Lowest level of a dodecomino with hard, free and attractive walls

· · A · · · ·
· B C D · · ·
E F G H I J K
· · L · · · ·

In the union of these 12 unit squares, a particle has the energy ∫|∇ψ|² + ∮αψ², so that ∂ψ/∂n + αψ = 0 on the boundary. Here α = −2 along the left of E and the left of B; α = 0 (free, or Neumann) along the bottom of EF and the right of K; and α = ∞ (hard, ψ = 0) on every other wall. Bound the lowest eigenvalue λ, in the continuum, and decide its sign. How does λ respond to a change of one wall?

Bounds are rounded outwards (lower ones down, upper ones up). Gaps come from the printed numbers.

Along a straight run of squares, the energy per unit probability is at least the lowest level of an interval with the same length and end coefficients.

direction | runs | length | α at the ends | level ≥
along x | A, L | 1 | ∞, ∞ | 9.869
along x | BCD | 3 | −2, ∞ | −4.000
along x | EFGHIJK | 7 | −2, 0 | −4.001
along y | ACGL | 4 | ∞, ∞ | 0.616
along y | BF | 2 | 0, ∞ | 0.616
along y | DH | 2 | ∞, ∞ | 2.467
along y | E | 1 | 0, ∞ | 2.467
along y | I, J, K | 1 | ∞, ∞ | 9.869

No square's two runs are cheaper than F's, so slicing gives λ ≥ −3.385.

From above, try a piecewise bilinear ψ with these corner values:

 ·  ·  0  0  ·  ·  ·  ·
 ·  0  0  0  0  ·  ·  ·
 0  0  0  0  0  0  0  0
17  2  0  0  0  0  0  0
 ·  ·  0  0  ·  ·  ·  ·

Summed over A to L, ∫|∇ψ|² = (0 + 0 + 0 + 0 + 1104 + 16 + 0 + 0 + 0 + 0 + 0 + 0)/6 = 560/3 and ∫ψ² = (0 + 0 + 0 + 0 + 1308 + 16 + 0 + 0 + 0 + 0 + 0 + 0)/36 = 331/9. The integral of ψ² is 289/3 where α = −2. So λ ≤ −54/331 ≤ −0.1631.

Hersch's method gives each shared edge its own number p, and adds p∫ψ² over that edge to the energy on one side and −p∫ψ² on the other, which changes nothing in total. Each square then separates into intervals with these Robin coefficients at their ends (α at walls), and λ is at least the lowest square's level. The table gives each interval's two coefficients and its ground state, with rounded constants and coordinates measured within the square, and adds up the exact levels, each rounded down.

square | x ends: ground state | y ends: ground state | level ≥
A | (∞, ∞): sin(πx) | (−3.3, ∞): sinh(3.29(1−y)) | 9.869 − 10.830 = −0.961
B | (−2, 1.3): cosh(2.02(1−x) + 0.77) | (0, ∞): cos(πy/2) | −4.062 + 2.467 = −1.595
C | (−1.3, 2): sinh(1.25(1−x) + 0.73) | (−0.7, 3.3): sin(0.393(1−y) + 0.12) | −1.568 + 0.154 = −1.414
D | (−2, ∞): sinh(1.92(1−x)) | (−0.1, ∞): sin(1.50(1−y)) | −3.668 + 2.263 = −1.405
E | (−2, 1.3): cosh(2.02(1−x) + 0.77) | (0, ∞): cos(πy/2) | −4.062 + 2.467 = −1.595
F | (−1.3, 2): sinh(1.25(1−x) + 0.73) | (0, 0): 1 | −1.568
G | (−2, 2): exp(−2x) | (3.3, 0.7): sin(1.55y + 0.44) | −4.000 + 2.414 = −1.586
H | (−2, 3.3): sinh(1.98(1−x) + 0.69) | (∞, 0.1): sin(1.63y) | −3.925 + 2.663 = −1.262
I | (−3.3, 3.3): exp(−3.3x) | (∞, ∞): sin(πy) | −10.890 + 9.869 = −1.021
J | (−3.3, 3.3): exp(−3.3x) | (∞, ∞): sin(πy) | −10.890 + 9.869 = −1.021
K | (−3.3, 0): cosh(3.31(1−x)) | (∞, ∞): sin(πy) | −10.949 + 9.869 = −1.080
L | (∞, ∞): sin(πx) | (∞, −3.3): sinh(3.29y) | 9.869 − 10.830 = −0.961

Hence λ ≥ −1.595, set by B and E. Subdividing tightens this. Each row below uses the optimal p on its grid for the lower bound, and Rayleigh–Ritz with piecewise biquadratic functions for the upper one. The best trial state's kinetic energy is 6.37. Graded parts grow as 1:3:5:… from both ends.

parts per side | numbers p | functions | lower | upper | gap/kinetic energy | time
1 | 13 | 34 | −1.594 | −1.459 | 2.1% | 5 ms
2 equal | 74 | 166 | −1.575 | −1.536 | 0.61% | 10 ms
4 graded | 340 | 718 | −1.559 | −1.545 | 0.22% | 30 ms
8 graded | 1448 | 2974 | −1.5532 | −1.5481 | 0.080% | 0.1 s
16 graded | 5968 | 12094 | −1.5510 | −1.5489 | 0.033% | 0.6 s

The attraction pulls λ below zero, which the bilinear trial state is the first to prove.

With a single wall changed, the same two methods give these enclosures of λ, for seven of the 16 walls.

wall | α | lower | upper
left of E | −2 → 0 | 1.33 | 1.47
left of B | −2 → 0 | −1.547 | −1.545
bottom of EF | 0 → ∞ | 1.83 | 1.98
right of K | 0 → ∞ | −1.552 | −1.548
top of A | ∞ → 0 | −1.552 | −1.548
top of IJK | ∞ → 0 | −1.552 | −1.548
right of A | ∞ → 0 | −1.552 | −1.548